Limits on short-range order in an alloy on the rectangular lattice

The infinite rectangular lattice consists of the integer points (x, y), with metric R² = x² + 2y². A fraction θ of the sites hold solute atoms (n = 1), and the rest host atoms (n = 0). Each symmetry class of pairs has a mean P = ⟨nᵢnⱼ⟩ and a Warren–Cowley parameter α = (P − θ²)/(θ − θ²).

class | R² | example | pairs per site
1 | 1 | (0,0) to (1,0) | 1
2 | 2 | (0,0) to (0,1) | 1
5 | 6 | (0,0) to (2,1) | 2

Bound α₅ from both sides, over all arrangements with (θ, α₁, α₂) = (1/2, −0.25, 0.75), (1/2, −1, 0.6), (1/4, 0.25, 0.2), (1/2, 0.8, −1), (1/2, −0.75, −0.6) or (1/3, −0.35, −0.4).

An inequality that holds in every state of a small cluster can be averaged over all the cluster's symmetry images. That makes it a linear constraint on the moments (θ, P₁, P₂, P₅) in any configuration, periodic or not. Below, a, b, c, … are the values on a cluster's sites, in order, and brackets give the classes of their pairs. Coexisting domains of periodic structures attain any weighted mean of their moments.

For (1/2, −0.25, 0.75), P = (1 + α)/4.
Trivially P₁ ≥ 0, so α₁ ≥ −1. Let I be solute atoms only where x ≡ 0 mod 2 (2-site cell), with moments (1/2, 0, 1/2, 1/2). Pure I attains it.
On the pair a (0,0), b (1,0) [in class 1], L₁ = ⟨b(1−a)⟩ = θ − P₁ ≥ 0.
P₁ = θ − L₁ ≤ 1/2, so α₁ ≤ 1. Let II be the pure host, with moments (0, 0, 0, 0). Let III be the pure solute, with moments (1, 1, 1, 1). The mixture (1/2) II + (1/2) III attains it.

Now fix α₁ = −0.25, so that P₁ = 3/16.
Trivially P₂ ≥ 0, so α₂ ≥ −1. Let IV be solute atoms only where x + y ≡ 0 mod 2 (2-site cell), with moments (1/2, 0, 0, 0). Let V be solute atoms only where x + 2y ≡ 0, 1 mod 4 (4-site cell), with moments (1/2, 1/4, 0, 1/2). The mixture (1/4) IV + (3/4) V attains it.
On (0,0), (0,1) [in class 2], L₂ = ⟨b(1−a)⟩ = θ − P₂ ≥ 0.
P₂ = θ − L₂ ≤ 1/2, so α₂ ≤ 1. The mixture (3/16) II + (5/8) I + (3/16) III attains it.

Now fix α₂ = 0.75, so that P₁ = 3/16 and P₂ = 7/16.
On the parallelogram a (0,1), b (0,0), c (−1,0), d (1,1) [bc, da in class 1; ab in 2; cd in 5], one of a = b, b ≠ c, c ≠ d, d ≠ a must fail. Their failure rates obey (2θ − 2P₂) + 2(1 − 2θ + 2P₁) + (1 − 2θ + 2P₅) ≥ 1, or L₃ = 1 − 2θ + 2P₁ − P₂ + P₅ ≥ 0.
P₅ = 2θ + P₂ + L₃ − 1 − 2P₁ ≥ 1/16, so α₅ ≥ −3/4. Let VI be solute atoms only where x ≡ 0, 1 mod 4 (4-site cell), with moments (1/2, 1/4, 1/2, 0). The mixture (1/8) IV + (1/8) I + (3/4) VI attains it.
On (0,0), (2,1) [in class 5], L₄ = ⟨b(1−a)⟩ = θ − P₅ ≥ 0.
P₅ = θ − L₄ ≤ 1/2, so α₅ ≤ 1. The mixture (5/32) II + (9/16) I + (1/8) V + (5/32) III attains it. These bounds on α₅ span 88% of a lone pair's range, −1 to 1.

For (1/2, −1, 0.6), P = (1 + α)/4, so P₁ = 0 and P₂ = 2/5.
P₅ = 2θ + P₂ + L₃ − 1 − 2P₁ ≥ 2/5, so α₅ ≥ 3/5. The mixture (1/5) IV + (4/5) I attains it.
On the parallelogram a (1,1), b (−1,0), c (0,0), d (0,1) [bc, da in 1; cd in 2; ab in 5], one of a = b, b ≠ c, c ≠ d, d ≠ a must fail. Their failure rates obey (2θ − 2P₅) + 2(1 − 2θ + 2P₁) + (1 − 2θ + 2P₂) ≥ 1, or L₅ = 1 − 2θ + 2P₁ + P₂ − P₅ ≥ 0.
P₅ = 1 − 2θ + 2P₁ + P₂ − L₅ ≤ 2/5, so α₅ ≤ 3/5. The mixture (1/5) IV + (4/5) I attains it. That forces α₅ = 3/5.

For (1/4, 0.25, 0.2), P = (1 + 3α)/16, so P₁ = 7/64 and P₂ = 1/10.
Trivially P₅ ≥ 0, so α₅ ≥ −1/3. Let VII be solute atoms only where y ≡ 0 mod 2 (2-site cell), with moments (1/2, 1/2, 0, 0). The mixture (1/2) II + (29/160) IV + (1/5) VI + (19/160) VII attains it.
P₅ = θ − L₄ ≤ 1/4, so α₅ ≤ 1. The mixture (171/320) II + (21/160) I + (3/10) V + (11/320) III attains it. These bounds on α₅ span 100% of a lone pair's range, −1/3 to 1.

For (1/2, 0.8, −1), P = (1 + α)/4, so P₁ = 9/20 and P₂ = 0.
Trivially P₅ ≥ 0, so α₅ ≥ −1. The mixture (1/10) IV + (9/10) VII attains it.
On the parallelogram a (0,0), b (−1,0), c (1,1), d (0,1) [ab, cd in 1; da in 2; bc in 5], one of a = b, b = c, c = d, d ≠ a must fail. Their failure rates obey 2(2θ − 2P₁) + (2θ − 2P₅) + (1 − 2θ + 2P₂) ≥ 1, or L₆ = 2θ − 2P₁ + P₂ − P₅ ≥ 0.
P₅ = 2θ − 2P₁ + P₂ − L₆ ≤ 1/10, so α₅ ≤ −3/5. The mixture (1/5) V + (4/5) VII attains it. These bounds on α₅ span 20% of a lone pair's range, −1 to 1. They rule out α₅ = 0.

For (1/2, −0.75, −0.6), P = (1 + α)/4, so P₁ = 1/16 and P₂ = 1/10.
Trivially P₅ ≥ 0, so α₅ ≥ −1. The mixture (31/40) IV + (1/5) VI + (1/40) VII attains it.
P₅ = 1 − 2θ + 2P₁ + P₂ − L₅ ≤ 9/40, so α₅ ≤ −1/10. The mixture (11/20) IV + (1/5) I + (1/4) V attains it. These bounds on α₅ span 45% of a lone pair's range, −1 to 1. They rule out α₅ = 0.

For (1/3, −0.35, −0.4), P = (1 + 2α)/9, so P₁ = 1/30 and P₂ = 1/45.
Trivially P₅ ≥ 0, so α₅ ≥ −1/2. The mixture (1/3) II + (26/45) IV + (2/45) VI + (2/45) VII attains it.
On a (0,0), b (1,0), c (2,0), d (0,1), e (1,1), add these lines, whose means follow the arrows:
  d − (a + b + e) → −2θ
  2bc + ab + de → 4P₁
  ad + be → 2P₂
  −2cd → −2P₅
  ae − bd → 0, in a further class 3, with R² = 3
Over 2⁵ states the least sum is −1, so L₇ = 1 − 2θ + 4P₁ + 2P₂ − 2P₅ ≥ 0.
P₅ = (1 − 2θ + 4P₁ + 2P₂ − L₇)/2 ≤ 23/90, so α₅ ≤ 13/20. Let VIII be solute atoms only where x + 2y ≡ 0 mod 4 (4-site cell), with moments (1/4, 0, 0, 1/4). The mixture (2/3) VIII + (7/45) IV + (2/45) I + (2/15) V attains it. These bounds on α₅ span 77% of a lone pair's range, −1/2 to 1.

The searches whose results were kept took 0.04 s, with candidate clusters and inequalities already listed.